Where Temple's bound loses for ¹Σ⁺, ³Σ⁺ and ³Π in LiH₃⁴⁺ (line with spacings R, 3R/2 and R, R = 1.5 bohr)

Two electrons move in the continuum around fixed nuclei: H(1), Li, H(2) and H(3) lie on a line in that order, with spacings R, 3R/2 and R, where R = 1.5. In atomic units Ĥ = h₁ + h₂ + 1/r₁₂, with h = −∇²/2 − 1/r_H(1) − 3/r_Li − 1/r_H(2) − 1/r_H(3). Energies omit the nuclear repulsion, 1/1.5 + 3/1.5 + 3/2.25 + 1/3.75 + 3/3.75 + 1/5.25 ≈ 5.257. The point group is C∞v, of whose rotations about the z axis only multiples of 45° are used to sort the states. In each of the sectors ¹Σ⁺ (totally symmetric), ³Σ⁺ and ³Π (transforming like x), the levels are E₀ ≤ E₁ ≤ …, with each multiplet counted once. How is a trial function's residual spread over kinetic energy, and what does weighting it gain?

Bounds are rounded outwards (lower ones and ρ down, upper ones up), and gaps and percentages come from the printed numbers. Gaps, w and w·m are rounded up, and shares of ‖r‖² down.

Certified lower bounds on the levels of h include −5.881 (1σ), −2.802 (2σ), −2.618 (3σ), −2.309 (1π), −2.097 (4σ), −1.614 (2π) and −1.310 (3π). Their sums bound the levels of Ĥ, as the repulsion is positive. Bazley's projection, 1/r₁₂ ≥ (Q r₁₂ Q)⁻¹ with Q spanned by the pairs of 33 orbitals, restores part of it:

sector | some low configurations without repulsion | Bazley's E₀ ≥ | Bazley's E₁ ≥
¹Σ⁺ | (1σ)² −11.762, 1σ 2σ −8.683, 1σ 3σ −8.499 | −10.174 | −8.130
³Σ⁺ | 1σ 2σ −8.683, 1σ 3σ −8.499, 1σ 4σ −7.978 | −8.150 | −7.894
³Π | 1σ 1π −8.190, 1σ 2π −7.495, 1σ 3π −7.191 | −7.517 | −7.093

For a normalized ψ of K symmetrized correlated Gaussians, λ = ⟨Ĥ⟩ is an upper bound and r = (Ĥ − λ)ψ is the residual. If λ < ρ ≤ E₁, then (Ĥ − E₀)(Ĥ − ρ) ≥ 0, which gives Temple's E₀ ≥ λ − ‖r‖²/(ρ − λ). Even with half its kinetic energy, h is certified to stay above −11.9. So with T the electrons' kinetic energy and any s > 0, Ĥ + c ≥ (T + s)/2 for c = 23.8 + s/2. Dividing the product by Ĥ + c discounts the residual's short wavelengths, and gives the weighted bound E₀ ≥ λ − μ(ρ + c)/(ρ − λ) for a certified μ ≥ 2⟨r|(T + s)⁻¹|r⟩. Both norms are rounded up far enough to cover the rounding of λ.

Both norms come from m(t) = ⟨r|exp(−tT)|r⟩, in which kinetic energies above about 1/t are damped: ‖r‖² = m(0), and μ must be at least 2∫exp(−st)m(t)dt over t > 0. That integrand is convex, so trapezoids overestimate it, and any μ ≥ Σ w·m will do. The weight w is exp(−st) times the lengths of the intervals beside t, with 2/s for the unbounded one. Each sector's first table has m for several bases, and that sum for the largest, all rounded up. Its second compares some smaller bases' gaps with their error, estimated by the height δ of their λ above the best one.

¹Σ⁺ has ρ = −8.13, s = 5 and c = 26.3:

t | m, K = 16 | m, K = 64 | m, K = 256 | w | w·m
0 | 6.98 | 0.877 | 0.318 | 2.00×10⁻⁷ | 6.36×10⁻⁸
2×10⁻⁷ | not computed | not computed | 0.0381 | 1.00×10⁻⁶ | 3.81×10⁻⁸
1×10⁻⁶ | not computed | not computed | 0.00459 | 4.80×10⁻⁶ | 2.21×10⁻⁸
5×10⁻⁶ | not computed | 0.0812 | 0.000887 | 1.90×10⁻⁵ | 1.69×10⁻⁸
2×10⁻⁵ | not computed | 0.0382 | 0.000328 | 9.50×10⁻⁵ | 3.12×10⁻⁸
0.0001 | 1.05 | 0.0136 | 0.000109 | 0.000480 | 5.24×10⁻⁸
0.0005 | 0.268 | 0.00432 | 3.74×10⁻⁵ | 0.00190 | 7.11×10⁻⁸
0.002 | 0.108 | 0.00140 | 1.49×10⁻⁵ | 0.00941 | 1.41×10⁻⁷
0.01 | 0.0331 | 0.000321 | 3.82×10⁻⁶ | 0.0457 | 1.75×10⁻⁷
0.05 | 0.00626 | 6.00×10⁻⁵ | 5.22×10⁻⁷ | 0.148 | 7.73×10⁻⁸
0.2 | 0.000927 | 9.93×10⁻⁶ | 6.06×10⁻⁸ | 0.203 | 1.24×10⁻⁸

The sum is at most 7.02×10⁻⁷. With μ = 7.02×10⁻⁷ and λ = −10.04380554 the gap is 7.02×10⁻⁷·18.17/1.91380554 ≤ 0.00000667, against Temple's 0.318/1.91380554 ≤ 0.167. So E₀ ∈ [−10.04381221, −10.04380554].

K | λ | δ | ‖r‖² | μ | Temple gap/δ | weighted gap/δ
4 | −9.990 | 0.0538 | 23.0 | 0.112 | 230 | 20
8 | −10.031 | 0.0128 | 13.0 | 0.0268 | 534 | 20
16 | −10.0413 | 0.00251 | 6.98 | 0.00536 | 1455 | 20
32 | −10.04350 | 0.000306 | 3.25 | 0.000737 | 5551 | 23
64 | −10.043781 | 2.45×10⁻⁵ | 0.877 | 6.30×10⁻⁵ | 18704 | 24

³Σ⁺ has ρ = −7.894, s = 5 and c = 26.3:

t | m, K = 16 | m, K = 64 | m, K = 256 | w | w·m
0 | 7.76 | 2.19 | 0.342 | 1.00×10⁻⁶ | 3.42×10⁻⁷
1×10⁻⁶ | not computed | not computed | 0.0367 | 5.00×10⁻⁶ | 1.84×10⁻⁷
5×10⁻⁶ | not computed | not computed | 0.0119 | 1.90×10⁻⁵ | 2.27×10⁻⁷
2×10⁻⁵ | not computed | 0.433 | 0.00430 | 9.50×10⁻⁵ | 4.09×10⁻⁷
0.0001 | not computed | 0.149 | 0.00139 | 0.000480 | 6.68×10⁻⁷
0.0005 | 1.21 | 0.0566 | 0.000495 | 0.00190 | 9.41×10⁻⁷
0.002 | 0.614 | 0.0210 | 0.000202 | 0.00941 | 1.91×10⁻⁶
0.01 | 0.184 | 0.00518 | 5.96×10⁻⁵ | 0.0457 | 2.73×10⁻⁶
0.05 | 0.0341 | 0.00107 | 1.13×10⁻⁵ | 0.148 | 1.68×10⁻⁶
0.2 | 0.00639 | 0.000189 | 1.59×10⁻⁶ | 0.203 | 3.23×10⁻⁷

The sum is at most 9.42×10⁻⁶. With μ = 9.42×10⁻⁶ and λ = −8.145852 the gap is 9.42×10⁻⁶·18.406/0.251852 ≤ 0.000689, against Temple's 0.342/0.251852 ≤ 1.36. So E₀ ∈ [−8.146541, −8.145852].

K | λ | δ | ‖r‖² | μ | Temple gap/δ | weighted gap/δ
2 | −7.901 | 0.245 | 23.9 | 0.356 | 13936 | 3821
4 | −8.042 | 0.104 | 17.0 | 0.111 | 1104 | 133
8 | −8.099 | 0.0469 | 11.5 | 0.0540 | 1196 | 103
16 | −8.130 | 0.0159 | 7.76 | 0.0268 | 2068 | 131
32 | −8.1430 | 0.00285 | 4.41 | 0.00582 | 6214 | 151

³Π has ρ = −7.093, s = 5 and c = 26.3 (its Gaussians also reach ³Φ, which Bazley's bound puts above −6.981):

t | m, K = 16 | m, K = 64 | m, K = 256 | w | w·m
0 | 5.22 | 1.12 | 0.438 | 5.00×10⁻⁶ | 2.19×10⁻⁶
5×10⁻⁶ | not computed | not computed | 0.00966 | 2.00×10⁻⁵ | 1.94×10⁻⁷
2×10⁻⁵ | not computed | 0.102 | 0.00401 | 9.50×10⁻⁵ | 3.81×10⁻⁷
0.0001 | 1.21 | 0.0368 | 0.00170 | 0.000480 | 8.16×10⁻⁷
0.0005 | 0.386 | 0.0126 | 0.000728 | 0.00190 | 1.39×10⁻⁶
0.002 | 0.161 | 0.00516 | 0.000306 | 0.00941 | 2.88×10⁻⁶
0.01 | 0.0463 | 0.00169 | 9.24×10⁻⁵ | 0.0457 | 4.23×10⁻⁶
0.05 | 0.0131 | 0.000382 | 2.17×10⁻⁵ | 0.148 | 3.22×10⁻⁶
0.2 | 0.00269 | 6.65×10⁻⁵ | 3.79×10⁻⁶ | 0.203 | 7.70×10⁻⁷

The sum is at most 1.61×10⁻⁵. With μ = 1.61×10⁻⁵ and λ = −7.507559 the gap is 1.61×10⁻⁵·19.207/0.414559 ≤ 0.000746, against Temple's 0.438/0.414559 ≤ 1.06. So E₀ ∈ [−7.508305, −7.507559].

K | λ | δ | ‖r‖² | μ | Temple gap/δ | weighted gap/δ
2 | −7.313 | 0.195 | 22.6 | 0.311 | 527 | 139
4 | −7.447 | 0.0606 | 16.3 | 0.0901 | 760 | 81
8 | −7.487 | 0.0206 | 7.50 | 0.0273 | 924 | 65

At most 2.72 m(t) of ‖r‖² can lie at kinetic energies T < 1/t, so the rest lies higher. That share is shown for the largest basis, using a lower bound on its ‖r‖². The table also gives the factors by which the error and the two norms fall as K grows, and the enclosure's width relative to the ionization energy (the ion's ground energy, from a separate trial function, less this level's upper bound: −5.880 + 10.043 = 4.163 for ¹Σ⁺, −5.880 + 8.145 = 2.265 for ³Σ⁺, −5.880 + 7.507 = 1.627 for ³Π).

sector | share of ‖r‖² | K | δ falls by | μ by | ‖r‖² by | width | seconds for the largest basis
¹Σ⁺ | 1 − 2.72·0.00459/0.316 ≥ 96% at T > 1000000 | 16 → 64 | 102 | 85 | 8.0 | 0.00016% | 45
³Σ⁺ | 1 − 2.72·0.0367/0.341 ≥ 70% at T > 1000000 | 8 → 32 | 16 | 9.3 | 2.6 | 0.030% | 50
³Π | 1 − 2.72·0.00966/0.436 ≥ 93% at T > 200000 | 2 → 8 | 9.5 | 11 | 3.0 | 0.046% | 89